An off-centre donor in a flat parabolic wire and a perpendicular magnetic field

The confinement has ω_x = 0.25, and B = 1 lies along z. In effective atomic units and without spin, H = ½(p + A)² + 0.03125(x − 0.5)² − 1/r, with A = (0, x). Enclose E, the lowest level, in the 2D continuum.

Bounds, including intermediate ones, are rounded outwards (lower ones down, upper ones up). Gaps and percentages come from the printed numbers.

Expanded, H = H₀ − 1/r with H₀ = ½p² + 0.53125x² − 0.03125x + x p_y + 0.0078125. Its normal modes have Ω⁴ − 1.0625Ω² = 0, or Ω = 0 and 1.0308. So its spectrum starts at E₀ ≈ 0.5154.

By the diamagnetic inequality, 0.499(p + A)² − 1/r ≥ −2/0.998. The rest of H is at least 0.005, so E ≥ −2.000. Giving 0.027p² to the attraction puts its level n = 1/2 at −2/0.054. Then H₀ − 0.027p² has Ω⁴ − 1.00513Ω² = 0, or Ω = 0 and 1.0026; and a classical minimum of −27/328, so it's at least 0.418. Together, E ≥ −36.620. From above, the trial function e^(−λr) with n, m = 1/2, 0 has ⟨H⟩ = 0.5λ² − 2λ + 0.0078125 + (51/128)/λ², and λ = 2.1 gives E ≤ −1.896.

To prove E ≥ ε, show that H − ε has no negative eigenvalue. For a share t of the kinetic energy, write H − ε = [t(p² + λ²)/2 − 1/r] + W. The bracket is diagonal in the Sturmians, which are Coulomb functions with the common exponent λ and ⟨1/r⟩ = 1. Its entries are tλn − 1, with n = radial nodes + |m| + ½, so only the first few are negative. If W ≥ 0, then W ≥ WP(PWP)⁻¹PW for any projector P (Aronszajn), and with P on a few Sturmians that leaves a finite matrix. For one function φ, with w = ⟨s, Wφ⟩ on each Sturmian s, the determinant changes sign, so that one negative eigenvalue is lifted, if ⟨φ, Wφ⟩ + Σw²/(tλn − 1) < 0. Sturmians left out of a table have w = 0.

Take t = 0.052, λ = 20 and ε = −10. Then H₀ − 0.026p² has Ω⁴ − 1.00725Ω² = 0, or Ω = 0 and 1.00362; and a classical minimum of −13/232, so it's at least 0.44577. That is at least ε + tλ²/2 = 0.4, so W ≥ 0. For the single Sturmian φ with n, m = 1/2, 0,
  Wφ = [9.48/r − 189.9921875 + 0.53125x² − 0.03125x + x p_y]φ.
The table has each operator's element between s and φ at λ = 1. By scaling, w is their sum with the weights −189.9921875/20 ≈ −9.4996, 0.53125/20³ ≈ 6.6406e-5, −0.03125/20² = −0.000078125 and 1/20 = 0.05, plus 9.48 for s = φ.
s (n, m) | overlap | x² | x | x p_y | w | tλn − 1 | w²/(tλn − 1)
1/2, 0 | 1/2 | 3/8 | 0 | 0 | 4.730 | −0.48 | −46.61
3/2, 0 | −1/2 | −9/8 | 0 | 0 | 4.750 | 0.56 | 40.29
3/2, 1 | 0 | 0 | 3√2/8 | 0 | −4.143e-5 | 0.56 | 3.1e-9
3/2, −1 | 0 | 0 | 3√2/8 | 0 | −4.143e-5 | 0.56 | 3.1e-9
5/2, 0 | 0 | 9/8 | 0 | 0 | 7.471e-5 | 1.6 | 3.5e-9
5/2, 1 | 0 | 0 | −√6/8 | 0 | 2.392e-5 | 1.6 | 3.6e-10
5/2, −1 | 0 | 0 | −√6/8 | 0 | 2.392e-5 | 1.6 | 3.6e-10
5/2, 2 | 0 | 5√6/16 | 0 | √6/8 | 0.01536 | 1.6 | 1.5e-4
5/2, −2 | 0 | 5√6/16 | 0 | −√6/8 | −0.01526 | 1.6 | 1.5e-4
7/2, 0 | 0 | −3/8 | 0 | 0 | −2.490e-5 | 2.64 | 2.3e-10
7/2, 2 | 0 | −√30/16 | 0 | 0 | −2.273e-5 | 2.64 | 2.0e-10
7/2, −2 | 0 | −√30/16 | 0 | 0 | −2.273e-5 | 2.64 | 2.0e-10
The last column and ⟨φ, Wφ⟩ = 4.730 add up to −1.6 < 0. That lifts the bracket's only negative entry, so E ≥ −10.

A mixture φ = Σ c·s does better, at t = 0.048, λ = 15 and ε = −5.4. Then H₀ − 0.024p² has Ω⁴ − 1.0115Ω² = 0, or Ω = 0 and 1.00573; and a classical minimum of −3/92, so it's at least 0.47025. That covers ε + tλ²/2 = 0. With ⟨X⟩ for ⟨s, Xφ⟩ at λ = 15,
  w = ⟨s, Wφ⟩ = 14.28·n·c − 107.0921875⟨1⟩ + 0.53125⟨x²⟩ − 0.03125⟨x⟩ + ⟨x p_y⟩.
s (n, m) | c | ⟨1⟩ | ⟨x²⟩ | ⟨x⟩ | ⟨x p_y⟩ | w | tλn − 1 | w²/(tλn − 1)
1/2, 0 | 10 | 0.43333 | 0.0021111 | 0 | 0 | 24.995 | −0.64 | −976.17
3/2, 0 | −3 | −0.633333 | −0.00766667 | 0 | 0 | 3.5609 | 0.08 | 158.50
3/2, 1 | 0 | 0 | 0 | 0.044783 | 0 | −0.0013995 | 0.08 | 2.45e-5
3/2, −1 | 0 | 0 | 0 | 0.044783 | 0 | −0.0013995 | 0.08 | 2.45e-5
5/2, 0 | 0 | 0.20000 | 0.010333 | 0 | 0 | −21.413 | 0.8 | 573.15
5/2, 1 | 0 | 0 | 0 | −0.042186 | 0 | 0.0013183 | 0.8 | 2.17e-6
5/2, −1 | 0 | 0 | 0 | −0.042186 | 0 | 0.0013183 | 0.8 | 2.17e-6
5/2, 2 | 0 | 0 | 0.0056701 | 0 | 0.32660 | 0.32961 | 0.8 | 0.136
5/2, −2 | 0 | 0 | 0.0056701 | 0 | −0.32660 | −0.32359 | 0.8 | 0.131
7/2, 0 | 0 | 0 | −0.0061111 | 0 | 0 | −0.0032465 | 1.52 | 6.93e-6
7/2, 1 | 0 | 0 | 0 | 0.011547 | 0 | −3.6084e-4 | 1.52 | 8.57e-8
7/2, −1 | 0 | 0 | 0 | 0.011547 | 0 | −3.6084e-4 | 1.52 | 8.57e-8
7/2, 2 | 0 | 0 | −0.0043615 | 0 | −0.13693 | −0.13925 | 1.52 | 0.0128
7/2, −2 | 0 | 0 | −0.0043615 | 0 | 0.13693 | 0.13461 | 1.52 | 0.0119
9/2, 0 | 0 | 0 | 0.00133333 | 0 | 0 | 7.0833e-4 | 2.24 | 2.24e-7
9/2, 2 | 0 | 0 | 0.0010541 | 0 | 0 | 5.5999e-4 | 2.24 | 1.40e-7
9/2, −2 | 0 | 0 | 0.0010541 | 0 | 0 | 5.5999e-4 | 2.24 | 1.40e-7
Here Σ cw = 239.3 and the last column sums to −244.2. Their total is negative, so E ≥ −5.4.

Now P takes all Sturmians with n ≤ N. The upper bound is Rayleigh–Ritz's in the same shells, with its own λ, and both are checked in interval arithmetic.
N | functions | λ | t | lower | upper | gap/binding | seconds, given λ
1/2 | 1 | 20 | 0.052 | −10.0 | −1.89 | 3.3 | 0.01
3/2 | 4 | 15 | 0.048 | −5.2 | −1.90 | 1.3 | 0.01
5/2 | 9 | 12 | 0.049 | −3.3 | −1.93 | 0.56 | 0.01
9/2 | 25 | 10 | 0.051 | −2.16 | −1.941 | 0.089 | 0.02
13/2 | 49 | 10 | 0.049 | −1.985 | −1.9420 | 0.017 | 0.02
19/2 | 100 | 4 | 0.054 | −1.942084 | −1.9420627 | 8.7e-6 | 0.03
27/2 | 196 | 4 | 0.054 | −1.94206363 | −1.94206345 | 7.3e-8 | 0.08
With E₀ ≈ 0.515388203, the binding energy obeys 2.45745165 ≤ E₀ − E ≤ 2.45745184, and relative gaps use its lower end. The earlier lower bounds fall short of the best upper one by 2.4% (diamagnetic inequality), 1410% (shared kinetic energy), 328% (one-function projection) and 141% (mixture). For a host like CdTe (mass 0.1, permittivity 10) the energy unit is 27.2 meV, so this level lies about 66.8 meV below E₀ at 23.5 T.

Perturbation theory from −2 adds 55/512 at first order, and −0.01096 (|m| = 0), −8.011e-5 (|m| = 1) and −0.05273 (|m| = 2) at second order. Its total, −1.9563, is below the best lower bound by 0.58% of the binding energy.

Keeping only the lowest angular momenta, at N = 13/2 and the same λ, with t searched afresh:
max abs(m) | its weight in ψ at N = 27/2 (uncertified) | lower | upper
0 | 0.9895 | none found | −1.90
1 | 2.8e-5 | −2.05 | −1.900
2 | 0.0102 | −1.985 | −1.9408
3 | 1.5e-6 | −1.985 | −1.9408
4 | 2.3e-4 | −1.985 | −1.9419

The best Ritz function's moments (uncertified), with the first trial's in brackets, are ⟨1/r⟩ ≈ 4.09 (4.20), ⟨x²⟩ ≈ 0.170 (0.170), ⟨y²⟩ ≈ 0.172 (0.170), ⟨x⟩ ≈ 0.00426 (0) and ⟨L_z⟩ ≈ 8.60e-4 (0).

Varying the offset, which leaves E₀ the same:
offset | binding at least | at most
0.05 | 2.4651 | 2.4652
0.3 | 2.4624 | 2.4625
0.5 | 2.4574 | 2.4575
0.65 | 2.4521 | 2.4522

The lowest level of H + gx is concave in g, and its slope is the mean ⟨x⟩. So the chords between lower bounds at ±g and E ≤ −1.94206345 enclose that mean.
g | lower at g | lower at −g | mean ≥ | ≤
0.009 | −1.94203080 | −1.94210750 | 0.0036 | 0.0049
0.0009 | −1.94205985 | −1.94206752 | 0.00400 | 0.00453
0.00009 | −1.94206324 | −1.94206401 | 0.0023 | 0.0063